Beyond T2 with three-electron density matrices: 2H-1,2,3-triazole (C₂H₃N₃), (8e, 7o)

The model geometry is planar C2v, with these bond lengths in Å: C1–C2 1.40; C1–N3, C2–N1 1.32; N1–N2, N2–N3 1.31; C1–H1, C2–H2 1.07; N2–H3 1.01. Angles: N3–N2–N1 115°, H2–C2–N1 122°. H is the Coulomb Hamiltonian of 8 electrons in the 7 natural orbitals of a ¹A₁ CASSCF/cc-pVDZ solution, with 14 inner orbitals (8 a₁, 6 b₂) kept full. This finite model is defined by its integrals in double precision, and its lower bounds say nothing about the continuum.

Orbitals (C2v labels; main atomic weights):
1 (b₁): π(N–N); N2 2p 68%, N1/N3 2p 30%
2 (a₁): σ(C1–C2); C 2p 74%, C 2s 23%
3 (b₁): π(C1–C2); C 2p 82%, N2 2p 9%
4 (a₂): π(C–N); N1/N3 2p 77%, C 2p 22%
5 (b₁): π*(C–N, N–N); N1/N3 2p 60%, N2 2p 22%
6 (a₂): π*(C–C, C–N); C 2p 78%, N1/N3 2p 22%
7 (b₂): σ*(C1–C2); C 2p 55%, C 2s 41%

The determinant Φ with occupations |2222000⟩ lies at −240.7985 hartree. E is H's lowest singlet eigenvalue, in millihartree (mEh) from there, and −E will be called the correlation energy. How much of the gap that the two-electron conditions leave do the four three-electron conditions close, and which of them matter?

Energy bounds are rounded outwards (lower ones down, upper ones up). The gaps and percentages that follow come from the printed numbers, except the last sentence's shares, which are rounded to add up to 100%.

⟨H⟩ is linear in the one- and two-electron density matrices (the moments), so its minimum under conditions that every state obeys is a lower bound, here certified in interval arithmetic. The minimizing moments are called the optimum. With annihilators a, occupations n = a†a and their total N, ⟨B†B⟩ ≥ 0 for any linear combination B of monomials aa (D), a†a† (Q) or a†a (G). For aaa (T1) or a†aa (T2), the three-electron terms cancel in ⟨B†B + BB†⟩ ≥ 0. The moments are spin-invariant, and obey the sum rules ⟨X(N − 8)⟩ = ⟨XS_z⟩ = 0 for X = 1 or a†a.

Full CI (139 ¹A₁ functions) gives a state Ψ with the leading weights |2222000⟩ 0.918, |2220200⟩ 0.027, |2211110⟩ 0.018, |2202020⟩ 0.0090, |2112011⟩ 0.0070, |1221110⟩ 0.0046. Ψ proves E ≤ −85.1428 and is numerically exact, so a lower bound's gap to that is its own slack. With two-electron moments alone:
conditions | E ≥ | gap | gap over −E | seconds
DQG | −94.86 | 9.7172 | 11% | 0.1
DQG+T1 | −87.66 | 2.5172 | 3.0% | 0.3
DQG+T1+T2 | −85.486 | 0.3432 | 0.40% | 1.4

T1 and T2 each ask only that a sum of two squares be positive. With three-electron moments as further unknowns, each square can be held positive alone: ⟨B†B⟩ ≥ 0 for B of type aaa (D3) and a†a†a† (Q3), which add up to T1, and a†aa (E3) and a†a†a (F3), which add up to T2. The sum rules, now also with X = a†a†aa, tie the 56 electron triples to the 28 pairs. The unknowns grow from 203 to 2,011, and the new conditions are matrices of these sizes, by spatial symmetry.
operators | a₁ | a₂ | b₁ | b₂
D3, Q3, spin 1/2 | 26 | 30 | 30 | 26
D3, Q3, spin 3/2 | 10 | 9 | 6 | 10
E3, F3, spin 1/2 | 79 | 92 | 93 | 79
E3, F3, spin 3/2 | 36 | 39 | 36 | 36

Each line below adds some of them to DQG+T1+T2. An eigenvalue is the least value of a condition's mean square over B with coefficients of norm 1, and the last column has those below −10⁻⁵ of the conditions left out, at the optimum found. That optimum is uncertified. Its three-electron moments do not enter ⟨H⟩ and need not be unique, so one violated inequality can sometimes be mended at no cost, even where the whole condition cannot.
added | E ≥ | gap over −E | share of the DQG+T1+T2 gap closed | seconds | eigenvalues
D3 and Q3 | −85.482 | 0.40% | 1.2% | 26 | E3 −0.0023, F3 −0.0023
E3 | −85.3096 | 0.20% | 51% | 28 | Q3 −0.00071, F3 −0.0011
F3 | −85.2143 | 0.084% | 79% | 31 | D3 −0.00018, Q3 −0.00001, E3 −0.00038
E3 and F3 | −85.1614 | 0.022% | 95% | 29 | –
all four | −85.1599 | 0.020% | 95% | 35 | –

With D3 and Q3, the optimum violates F3, for example on orbitals 2 [σ(C1–C2)], 3 [π(C1–C2)], 5 [π*(C–N, N–N)], 6 [π*(C–C, C–N)] and 7 [σ*(C1–C2)]. Take B₁ = a†₅↑a†₇↑a₃↓, B₂ = a†₂↑a†₅↑a₆↓ and B₃ = a†₂↑a†₆↑a₅↓.
rounded mean of | Ψ | optimum
B₁†B₁ = n₃↓(1−n₅↑)(1−n₇↑) = n₃↓ − n₃↓n₅↑ − n₃↓n₇↑ + n₃↓n₅↑n₇↑ | 0.92634 | 0.92561
B₂†B₂ = (1−n₂↑)(1−n₅↑)n₆↓ | 0.00254 | 0.00243
B₃†B₃ = (1−n₂↑)n₅↓(1−n₆↑) | 0.00031 | 0.00008
B₁†B₂ = −(1−n₅↑)a†₂↑a†₃↓a₇↑a₆↓ | 0.04632 | 0.04791
B₁†B₃ = a†₃↓a₇↑a₅↑a†₂↑a†₆↑a₅↓ = a†₂↑a†₃↓a†₆↑a₇↑a₅↓a₅↑ | 0.00027 | 0.00014
B₂†B₃ = −(1−n₂↑)a†₆↑a†₆↓a₅↓a₅↑ | −0.00013 | −0.00053
For B = B₁ − 14B₂ − 12B₃, the last column gives ⟨B†B⟩ = 0.92561 + 196×0.00243 + 144×0.00008 − 28×0.04791 − 24×0.00014 − 336×0.00053 = −0.10951, against 0.12170 in Ψ. T2 lets this pass, because the optimum's ⟨BB†⟩ is about 5.5, which makes up for it. Imposing this 3×3 block alone gains next to nothing.

With E3, the optimum violates F3, for example on orbitals 1 [π(N–N)], 3 [π(C1–C2)] and 4 [π(C–N)]. For B = a†₁↑a†₃↑a₄↓, B†B = (1−n₁↑)(1−n₃↑)n₄↓ = n₄↓ − n₁↑n₄↓ − n₃↑n₄↓ + n₁↑n₃↑n₄↓ has the mean 0.00006 in Ψ, but −0.00010 in that optimum. T2 lets this pass, because the optimum's ⟨BB†⟩ is about 0.033, which makes up for it. Imposing this inequality alone gives E ≥ −85.3090, closing 0.4% of the gap of that rung.

With F3, the optimum violates E3, for example on orbitals 2 [σ(C1–C2)], 3 [π(C1–C2)], 6 [π*(C–C, C–N)] and 7 [σ*(C1–C2)]. Take B₁ = a†₆↓a₂↓a₂↑, B₂ = a†₆↓a₃↓a₃↑ and B₃ = a†₆↓a₇↓a₇↑.
rounded mean of | Ψ | optimum
B₁†B₁ = n₂↑n₂↓(1−n₆↓) = n₂↑n₂↓ − n₂↑n₂↓n₆↓ | 0.963235 | 0.963160
B₂†B₂ = n₃↑n₃↓(1−n₆↓) | 0.955844 | 0.955748
B₃†B₃ = (1−n₆↓)n₇↑n₇↓ | 0.004656 | 0.004621
B₁†B₂ = (1−n₆↓)a†₂↑a†₂↓a₃↓a₃↑ | 0.001103 | 0.001181
B₁†B₃ = (1−n₆↓)a†₂↑a†₂↓a₇↓a₇↑ | −0.065711 | −0.065691
B₂†B₃ = (1−n₆↓)a†₃↑a†₃↓a₇↓a₇↑ | −0.012281 | −0.012526
For B = 5B₁ + B₂ + 71B₃, the last column gives ⟨B†B⟩ = 25×0.963160 + 0.955748 + 5041×0.004621 + 10×0.001181 − 710×0.065691 − 142×0.012526 = −0.078283, against 0.119933 in Ψ. T2 lets this pass, because the optimum's ⟨BB†⟩ is about 121, which makes up for it. Imposing this 3×3 block alone gives E ≥ −85.2140, closing 0.4% of the gap of that rung.

The optima can be compared with Ψ. In this selection, n with no arrow counts both spins, and S is an orbital's spin.
rounded mean of | Ψ | all four | DQG+T1+T2 | DQG
n₁ | 1.986 | 1.986 | 1.986 | 1.982
n₂ | 1.982 | 1.982 | 1.982 | 1.978
n₃ | 1.949 | 1.949 | 1.948 | 1.941
n₄ | 1.916 | 1.916 | 1.915 | 1.908
n₅ | 0.094 | 0.094 | 0.094 | 0.103
n₆ | 0.056 | 0.056 | 0.057 | 0.066
n₇ | 0.018 | 0.018 | 0.018 | 0.021
a†₅↑a†₅↓a₄↓a₄↑ | −0.161 | −0.161 | −0.161 | −0.166
a†₆↑a†₆↓a₃↓a₃↑ | −0.097 | −0.097 | −0.096 | −0.090
a†₇↑a†₇↓a₂↓a₂↑ | −0.068 | −0.068 | −0.068 | −0.071
S₃·S₅ | −0.011 | −0.011 | −0.012 | −0.015
S₄·S₆ | −0.010 | −0.010 | −0.010 | −0.011

So −85.1599 ≤ E ≤ −85.1428. The three-electron conditions divide the gap by about 0.3432/0.0171 = 20, for 25 times the run time. What is left is the sum of the certificate's squares in Ψ. In the one found, before rounding, F3 holds 51%, E3 holds 44%, Q3 holds 4% and the others 1%.